CH₃ torsion in 3-methoxyfuran: the A–E splitting

The CH₃ group of 3-methoxyfuran (SMILES COc1ccoc1), with the dihedral C(also bonded to H and O)–C–O–C near 170°, turns about its C–O bond. In cm⁻¹, on 2π-periodic functions,

H = −5.37 d²/dφ² + V, V = 999(1 − cos 3φ)/2 − 199(1 − cos 6φ)/2.

V was fitted to MP2/def2-TZVP energies along a relaxed scan, and F = 5.37 comes from the reduced moment of inertia; the rounded numbers define H.

H mixes the waves exp(imφ) only within a class of m modulo 3. Let E_A and E_E be the lowest levels for m ≡ 0 and m ≡ 1, and bound δ = E_E − E_A. All claims are about this model, not about experiment.

Bounds, including derived ones, are rounded outwards (lower ones down, upper ones up). Widths, ratios and the difference of two Ritz values come from the printed numbers.

With c = cos 3φ, V = 300.5 − 499.5c + 199c² ≥ 0. The positive function exp(bc) has local energy Hψ/ψ = V + 48.33(bc − b²(1 − c²)). At b = 1.2 that is 230.9048 − 441.504c + 268.5952c², least at c = 0.822, so by Barta's inequality both levels are at least 49.4.

In plane waves the diagonal is 5.37m² + 400, and m is coupled to m ± 3 by −249.75 and to m ± 6 by 49.75. For E_E keep the 5 waves m = −5, −2, 1, 4, 7, whose diagonal entries are 534.25, 421.48, 405.37, 485.92, 663.13. The lowest eigenvector of this block is about (0.239, 0.580, 0.664, 0.391, 0.108), and gives E_E ≤ 66.23.

Since V ≥ 0 and E_E ≤ 66.3, on the omitted waves H − E_E is at least the diagonal matrix 5.37m² − 66.3, which is 277.38 at m = −8, 470.7 at m = 10, 583.47 at m = −11 and 841.23 at m = 13, and larger beyond. Eliminating them (a Schur complement) therefore takes at most Σₘ H_am H_mb/(5.37m² − 66.3) from the block, as a matrix in a and b. The corners lose 249.75²/277.38 + 49.75²/583.47 = 229.11 at m = −5 and 249.75²/470.7 + 49.75²/841.23 = 135.46 at m = 7; the off-diagonal entries beside them lose −44.8 and −26.4, and the diagonal loses 8.92 at m = −2 and 5.26 at m = 4. With 58.49 subtracted from its diagonal, the lowered block has the positive pivots 246.6, 183.8, 100.5, 36.72, 0.94. So E_E ≥ 58.49.

Keeping more waves of least |m| in each class gives:

waves | E_A | E_E | δ | width/final δ | time
1 | ≤ 400.0 | ≤ 405.4 | no bound | – | 1 ms
3 | [−228, 93] | [−1243, 97] | [−1336, 325] | 1.3×10⁷ | 8 ms
5 | [62.59, 65.33] | [58.49, 66.23] | [−7, 4] | 83000 | 20 ms
7 | [64.363, 64.383] | [64.361, 64.384] | [−0.022, 0.021] | 330 | 30 ms
9 | [64.3665, 64.3729] | [64.3659, 64.3746] | [−0.007, 0.009] | 120 | 40 ms
11 | [64.368235, 64.368282] | [64.36833, 64.36853] | [0.00004, 0.00030] | 2.0 | 70 ms
13 | [64.3682458, 64.3682473] | [64.36837767, 64.36837860] | [0.0001303, 0.0001328] | 0.019 | 100 ms
15 | [64.368246011, 64.368246057] | [64.36837776, 64.36837788] | [0.00013170, 0.00013187] | 0.0013 | 100 ms
17 | [64.3682460171, 64.3682460172] | [64.3683777825, 64.3683777828] | [0.0001317653, 0.0001317657] | 3.0×10⁻⁶ | 100 ms

With 1 wave the omitted floor, 48.33 at |m| = 3, is not above the rounded upper bound 400, so E_A has no Schur bound. Barta's bound misses E_A by 15, or 110000 times δ, and the Schur bound overtakes it with 5 waves. The two levels' brackets separate with 11 waves. The difference of two Ritz values is no bound: with 9 waves it is 0.0017. For 3-methoxyfuran the splitting is 3.9502 to 3.9503 MHz, 2.45×10⁻⁵ of the free rotor's value 5.37 cm⁻¹.

Changing one thing at a time:

change | waves | E_A | δ | lower end/0.0001317653
CD₃ (F = 2.77) | 21 | [44.363, 44.364] | [2.443×10⁻⁷, 2.444×10⁻⁷] | 0.00185
CT₃ (F = 1.91) | 25 | [36.035, 36.036] | [2.682×10⁻⁹, 2.683×10⁻⁹] | 2.04×10⁻⁵
cos 6φ term dropped | 17 | [106.75, 106.76] | [2.69562×10⁻⁵, 2.69569×10⁻⁵] | 0.205
coefficient 999 lowered to 850 | 17 | [52.085, 52.086] | [0.0005038, 0.0005039] | 3.82
coefficient 999 raised to 1100 | 17 | [71.873, 71.874] | [5.577×10⁻⁵, 5.578×10⁻⁵] | 0.423

Without the term in cos 6φ H is Mathieu's operator with q = 999/48.33 ≈ 20.6704. The deep-well formula 289.98·√(2/π)·q^(3/4)·exp(−4√q) gives 2.837×10⁻⁵, which is 1.05 times the certified 2.69562×10⁻⁵.

Gaps and ratios use the printed bounds unless stated. Intermediate decimals and uncertified values are each rounded from full precision. The final splitting is the row with 17 waves.